Bounds on ground-state correlations in the spinless t–V model on the square bilayer at n = 1/2

Spinless fermions move on an infinite two-dimensional lattice with sites A and B in each cell. Each cell's bonds, with the far end's cell offset in brackets, are of two types:
  α: A–A(1,0), B–B(1,0), A–A(0,1), B–B(0,1), with t = 1
  β (between the layers): A–B, with t = 2
Each site has five bonds.

  H = Σ_bonds [−t T_ij + V q_i q_j],

with T_ij = c†_i c_j + h.c. and q_i = n_i − ½. Here V = 3. There are n = 1/2 fermions per site, or 1 per cell, and e is the ground-state energy per site. What can be proved about ⟨q(A00) q(B00)⟩ and ⟨T(A00,A01)⟩ and about other local means, in any ground state averaged over the translations and point symmetries of H? Sites are named by position, so B10 is site B of cell (1,0).

Bounds and proved ranges are rounded outwards (lower ends down, upper ends up), and a tiny safety margin can shift even round values. Percentages and ratios come from the printed numbers.

Averaging also over the particle–hole symmetry changes none of the means bounded here. The state's expectation values (moments) have the given density, and obey four more kinds of constraint. Minimizing and maximizing a mean over all symmetric moments that do so is a semidefinite program, whose dual certifies the range.

Positivity: ⟨O†O⟩ ≥ 0 for every O on one bond, and for all linear combinations of the following. Operators are taken from windows: those of radius 0 to 3, counted in bonds, around the sites A00 B00 hold 2, 10, 26 and 50 sites. The largest supplies c_i. That of radius 2 supplies n_i; c†_i c_j; c_i c_j; q_i c_j. Here a pair i, j is a bond. Adjoints are included. Positivity is also imposed for all O on the sites A00 B00 A01 B01 A10 B10 A11. These involve 465 moments and give e ≥ −2.2256.

Energy: a ground state lies below every trial state. Uncorrelated sites, filled at random, have energy 0. A Hartree–Fock state in a doubled cell (densities that differ by up to 0.91 on equivalent sites) gives e ≤ −2.1835. Separate strips holding 13/15 of the bonds, in matrix-product states of bond dimension 50, give e ≤ −1.9621. So the moments' energy is held below −2.1835.

Stationarity: ⟨[H, O]⟩ = 0 for every number-conserving O. A search among O of low degree gave no independent equations with no new moments.

Stability: the state is a ground state of H − μN for some chemical potential μ, so ⟨O†[H − μN, O]⟩ ≥ 0. This is imposed for linear combinations of one-site operators from the window of radius 2. Particle–hole symmetry allows μ = 0, so they may add or remove particles. For Hermitian O it is the sum rule ⟨[O, [H, O]]⟩ ≥ 0:
  O = q(A00) gives 2⟨T(A00,B00)⟩ + 4⟨T(A00,A01)⟩ ≥ 0.

The table has the proved ranges as constraints are added, and then as some are weakened again.
constraints | ⟨q(A00) q(B00)⟩ | ⟨T(A00,A01)⟩ | seconds
single bonds and energy | −0.250 to 0.250 | −0.346 to 1.000 | <0.1
positivity and energy | −0.243 to −0.184 | 0.082 to 0.238 | 4
+ stationarity | −0.243 to −0.184 | 0.082 to 0.238 | 4
+ stability | −0.243 to −0.184 | 0.082 to 0.238 | 4
no energy ceiling | −0.250 to 0.250 | −0.001 to 0.427 | 3
no energy ceiling and no stability | −0.250 to 0.250 | −0.427 to 0.427 | 2
For ⟨q(A00) q(B00)⟩, stationarity leaves the range as it is. With no ceiling it is 8.5 times as wide. For ⟨T(A00,A01)⟩, stationarity leaves the range as it is. With no ceiling it is 2.7 times as wide, and there stability cuts 50% of the range.

With all constraints, the proved ranges are these, beside uncertified values.
mean | bonds apart | proved range | best trial state
⟨T(A00,A01)⟩ | 1 | 0.082 to 0.238 | 0.139
⟨T(A00,B00)⟩ | 1 | 0.167 to 0.496 | 0.297
⟨q(A00) q(B00)⟩ | 1 | −0.243 to −0.184 | −0.228
⟨q(A00) q(A01)⟩ | 1 | −0.231 to −0.171 | −0.211
⟨q(A00) q(B01)⟩ | 2 | 0.151 to 0.228 | 0.206
⟨q(A00) q(A20)⟩ | 2 | 0.147 to 0.228 | 0.206
⟨q(A00) q(A11)⟩ | 2 | 0.154 to 0.228 | 0.206

The energy itself is known to 1.9% of the 2.1835 gained over the uncorrelated sites: −2.2256 ≤ e ≤ −2.1835.